Bound states of a waveguide junction with three leads

· · A → · · ·
· B C · · · ·
· · D · E · ·
F G H I J K →
· L · M · ↓ ·
· · · N · · ·

The lettered columns are 2, 2, 3, 3, 3 and 3 wide, and the rows, from the top, 2, 3, 3, 3, 2 and 3 high. Each arrow continues its row or column to infinity. With hard walls, bound the eigenvalues λₙ of −∇² below the continuum.

Bounds are rounded outwards (lower ones down, upper ones up). Gaps and binding energies come from the printed numbers.

The leads are 2 and 3 wide, so the continuum's edge is π²/9 = 1.096623. Cutting off the leads and separating these pieces, with Neumann conditions on all sides that aren't entirely wall, can only lower any level that lies below the edge:

piece | size | hard on | levels/π²
A | 3×2 | left, top | (1/6)² + (1/4)² = 13/144; too high: (1/2)² + (1/4)² = 5/16
BC | 5×3 | left, right | (1/5)² + 0 = 1/25; too high: (1/5)² + (1/3)² = 34/225
D | 3×3 | left, right | too high: (1/3)² + 0 = 1/9
E | 3×3 | left, right, top | too high: (1/3)² + (1/6)² = 5/36
FGHIJK | 16×3 | left | (1/32)² + 0 = 1/1024; (3/32)² + 0 = 9/1024; (5/32)² + 0 = 25/1024; (7/32)² + 0 = 49/1024; (9/32)² + 0 = 81/1024; too high: (1/32)² + (1/3)² = 1033/9216
L | 2×2 | left, right, bottom | too high: (1/2)² + (1/4)² = 5/16
MN | 3×5 | left, right, bottom | too high: (1/3)² + (1/10)² = 109/900

With seven values below 1/9, at most seven levels lie there. Hard walls around FGHIJK give 265/2304, too high to show binding.

Cut each lead off. A hard wall at the cut raises the levels. A Robin wall with the coefficient κ = √(t − ε), where t is that lead's threshold, can only lower any level that lies below the energy ε. With ε at the edge, finite elements (Lehmann–Goerisch from below, Ritz from above) bracket the count:

lead kept, in widths | Robin levels ≥ | hard levels ≤ | count | time
0 | 0.4422, 0.7742, 0.8986, 0.9488, 1.114 | 0.7686, 0.8913, 0.9538, 1.098 | 3 to 4 | 0.5 s
1/2 | 0.7451, 0.8158, 0.9174, 0.9698, 1.134 | 0.7597, 0.8581, 0.9325, 1.025, 1.202 | 4 | 0.5 s
3/2 | 0.7539, 0.8357, 0.9231, 0.9810, 1.127 | 0.7546, 0.8380, 0.9245, 0.9872, 1.148 | 4 | 0.5 s

Putting ε at each level gives the lower bounds below, and trial tails that decay at the rate κ give the upper ones. Binding is the edge minus the upper bound.

n | widest lead's κ | lower | upper | binding/edge | gap/binding
1 | 0.585 | 0.754219 | 0.754288 | 31.2% | 0.020%
2 | 0.5095 | 0.836838 | 0.836908 | 23.7% | 0.027%
3 | 0.4156 | 0.923806 | 0.923832 | 15.8% | 0.015%
4 | 0.3356 | 0.983869 | 0.983909 | 10.3% | 0.035%

So exactly four levels lie below the edge. The maps give the trial probabilities in percent (uncertified), with the sign of ψ, or ± where both signs matter.

n = 1, with 3% in the leads:
 ·  · <1  ·  ·  ·
 · <1 <1  ·  ·  ·
 ·  ·  3  ·  4  ·
<1  2 17 29 26 11
 · <1  ·  5  ·  ·
 ·  ·  · <1  ·  ·

n = 2, with 10% in the leads:
  ·   ·  <1   ·   ·   ·
  ·  <1  −4   ·   ·   ·
  ·   ·  −8   ·  +2   ·
 −1  −5 −25  −5 +13 +26
  ·  <1   ·  −1   ·   ·
  ·   ·   ·  <1   ·   ·

n = 3, with 4% in the leads:
  ·   ·  +7   ·   ·   ·
  ·  +8 +56   ·   ·   ·
  ·   · +10   ·  <1   ·
 <1  <1  <1  −6  ±1  +6
  ·  <1   ·  −2   ·   ·
  ·   ·   ·  <1   ·   ·

n = 4, with 13% in the leads:
  ·   ·  −2   ·   ·   ·
  ·  −2 −10   ·   ·   ·
  ·   ·  ±3   ·  −2   ·
 +1 +11 +17 −11 −10 +14
  ·  <1   ·  −3   ·   ·
  ·   ·   ·  −1   ·   ·